Bounds from closed walks for the Hubbard model on the honeycomb lattice at n = 1

Spin-½ electrons move on an infinite two-dimensional lattice with sites A and B in each cell. Each cell's bonds, with the far end's cell offset in brackets, are A–B, B–A(1,0), B–A(0,1). Each site has three bonds.

  H = −Σ_bonds t T_ij + Σ_sites U d_i,

with T_ij = Σ_σ (c†_iσ c_jσ + h.c.), n_i = n_i↑ + n_i↓ and d_i = n_i↑ n_i↓. Here t = 1 and U = 5. There is n = 1 electron per site, and e is the ground-state energy per site. What do closed walks prove about e and ⟨d⟩?

Bounds are rounded outwards (lower ones down, upper ones up). Gaps come from the printed bounds, as does the percentage after “at least”, which is rounded down.

The Langer–Mattis bound. The lattice is bipartite, with A on one side and B on the other, so averaging over particle–hole conjugation makes every ⟨n_iσ⟩ = ½. Then b_iσ = (2n_i,−σ − 1)c_iσ has {b, b†} = 1 and ⟨{c, b†}⟩ = 0, so c and b obey Pauli's principle as two orbitals would. Since d = (c†b + b†c)/4 + n_σ/2, H is quadratic in them apart from U/4 per site, and a level ε of the hopping matrix gives the block [[ε, 0.625], [0.625, 0]] for each spin. Filling the negative levels gives
  e ≥ 1.25 − avg √(ε² + 1.5625),
where avg is the mean over that matrix's spectrum. The Fermi sea in a staggered magnetic field ±Δ has ⟨d_i⟩ = ¼ − m_i², m_i being its staggered shift of ⟨n_i↑⟩. With |U|m² ≥ 2Δm − Δ²/|U|,
  e ≤ 1.25 + Δ²/5 − avg √(ε² + Δ²).

At wave vector k the levels solve ε² − 3 − 2 cos k₁ − 2 cos k₂ − 2 cos(k₁ − k₂) = 0. Let w count the walks of j steps to each site. Then Σw², averaged over the start, is M_2j = avg ε^2j.
  From A (and likewise B), by j:
    1: 1 on B(−1,0), B(0,−1), B. Σw² = 3.
    2: 3 on A; 1 on A(−1,0), A(−1,1), A(0,−1), A(0,1), A(1,−1), A(1,0). Σw² = 15.
    3: 5 on B(−1,0), B(0,−1), B; 2 on B(−1,−1), B(−1,1), B(1,−1); 1 on B(−2,0), B(−2,1), B(0,−2), B(0,1), B(1,−2), B(1,0). Σw² = 93.
    4: 15 on A; 8 on A(−1,0), A(−1,1), A(0,−1), A(0,1), A(1,−1), A(1,0); 2 on A(−2,1), A(−1,−1), A(−1,2), A(1,−2), A(1,1), A(2,−1); 1 on A(−2,0), A(−2,2), A(0,−2), A(0,2), A(2,−2), A(2,0). Σw² = 639.
    5: 31 on 3 sites; 18 on 3 sites; 11 on 6 sites; 3 on 6 sites; 2 on 3 sites; 1 on 6 sites. Σw² = 4653.
    6: 93 on A; 60 on 6 sites; 24 on 6 sites; 15 on 6 sites; 3 on 12 sites; 1 on 6 sites. Σw² = 35169.
So M_2 = 3, M_4 = 15, M_6 = 93, M_8 = 639, M_10 = 4653 and M_12 = 35169.

In x = ε², the square root has negative even derivatives and positive odd ones. So Gauss's quadrature overestimates its mean, and Radau's, with an extra node at x = 0, underestimates it.
  One Gauss node, at M_2: e ≥ 1.25 − √(3 + 1.5625) ≥ −0.8861.
  One Radau node, at M_4/M_2 = 5 with weight M_2²/M_4 = 0.6, and Δ = 2: 1.25 + 0.8 − (0.4) × 2 − (0.6)√(5 + 4) gives e ≤ −0.5500.
More nodes are zeros of the orthogonal polynomials P_(j+1) = εP_j − a_j P_(j−1), with a_j = 3, 2, 3, 5/3, 44/15, 393/220. Each sum is of weight × square root, and its bound is certified from unrounded values.
  Gauss, to M_6: x² − 8x + 9 = 0 at 1.35425 and 6.64575; 0.68898 × 1.70785 + 0.31102 × 2.86500 ≈ 2.06775, so e ≥ −0.8178.
  Radau, to M_8, Δ = 2: 3x² − 29x + 52 = 0 at 2.37818 and 7.28849; 0.19231 × 2.00000 + 0.58792 × 2.52551 + 0.21977 × 3.35983 ≈ 2.60781, so e ≤ −0.5578.
  Gauss, to M_10: 5x³ − 63x² + 204x − 132 = 0 at 0.85976, 3.93308 and 7.80715; 0.49109 × 1.55636 + 0.36018 × 2.34427 + 0.14873 × 3.06099 ≈ 2.06393, so e ≥ −0.8140.
  Radau, to M_12, Δ = 2: 44x³ − 633x² + 2555x − 2524 = 0 at 1.46616, 4.84523 and 8.07498; 0.10381 × 2.00000 + 0.50615 × 2.33798 + 0.27609 × 2.97409 + 0.11395 × 3.47491 ≈ 2.60807, so e ≤ −0.5580.
Walks of 16 steps give −0.8136 ≤ e ≤ −0.5580, and of 24 or 32 steps give −0.8135 ≤ e ≤ −0.5580, in <0.1 s. By Radau's rule the lower formula is at most −0.8134.

Anderson's bound instead spreads one cell of H − μN over equivalent terms of an operator h on the sites A01 B01 A02 B10 A11 B11, numbered from 1, and takes its lowest level over all particle numbers. Sites are named by position, so B10 is site B of cell (1,0). The best weights, at μ = 2.63, round to
  h = −1.95(T_12 + T_23 + T_45 + T_56)/4 − 1.05 T_25 + 0.73(d_1 + d_3 + d_4 + d_6)/4 + 9.27(d_2 + d_5)/2 − 0.54(n_1 + n_3 + n_4 + n_6)/4 − 4.72(n_2 + n_5)/2.
With 0, 1, 2, … electrons the lowest levels are about 0.00, −3.55, −5.93, −6.35, −6.73, −6.82, −6.923, −6.912, −6.904, −6.61, −6.28, −3.98, −0.52. The proved minimum gives e ≥ [−6.9230 + 2.63 × 2]/2 = −0.8315.
Below, U varies, and the best bounds' gap is relative to |upper bound|.
U | Langer–Mattis | cluster | upper bound | gap
1.25 | −1.3024 | −1.4430 | −1.2596 | 3.4%
2.5 | −1.0958 | −1.2000 | −0.9504 | 15%
5 | −0.8135 | −0.8315 | −0.5580 | 46%
10 | −0.5165 | −0.4465 | −0.2942 | 52%
20 | −0.2866 | −0.2153 | −0.1491 | 44%
The cluster is better at U = 10 and 20. At large U the two formulas tend to −6/|U| and −3/|U|.

At U = 5, a matrix-product state of bond dimension 120 on independent strips improves the upper bound to −0.5826, so at least 9% of the gap between the two 32-step bounds lies on the upper side. Thus −0.8135 ≤ e ≤ −0.5826. The lower bound comes from walks of 32 steps, by a separate certificate that is not shown. Since e is concave in U with slope ⟨d⟩, the chord to U = 10 gives ⟨d⟩ ≥ (−0.4465 + 0.5826)/5 ≥ 0.027, and that to U = 1.25 gives ⟨d⟩ ≤ (−0.5826 + 1.3024)/3.75 ≤ 0.192. Uncertified, the lower formula's slope is 0.088, and the best trial state has 0.089.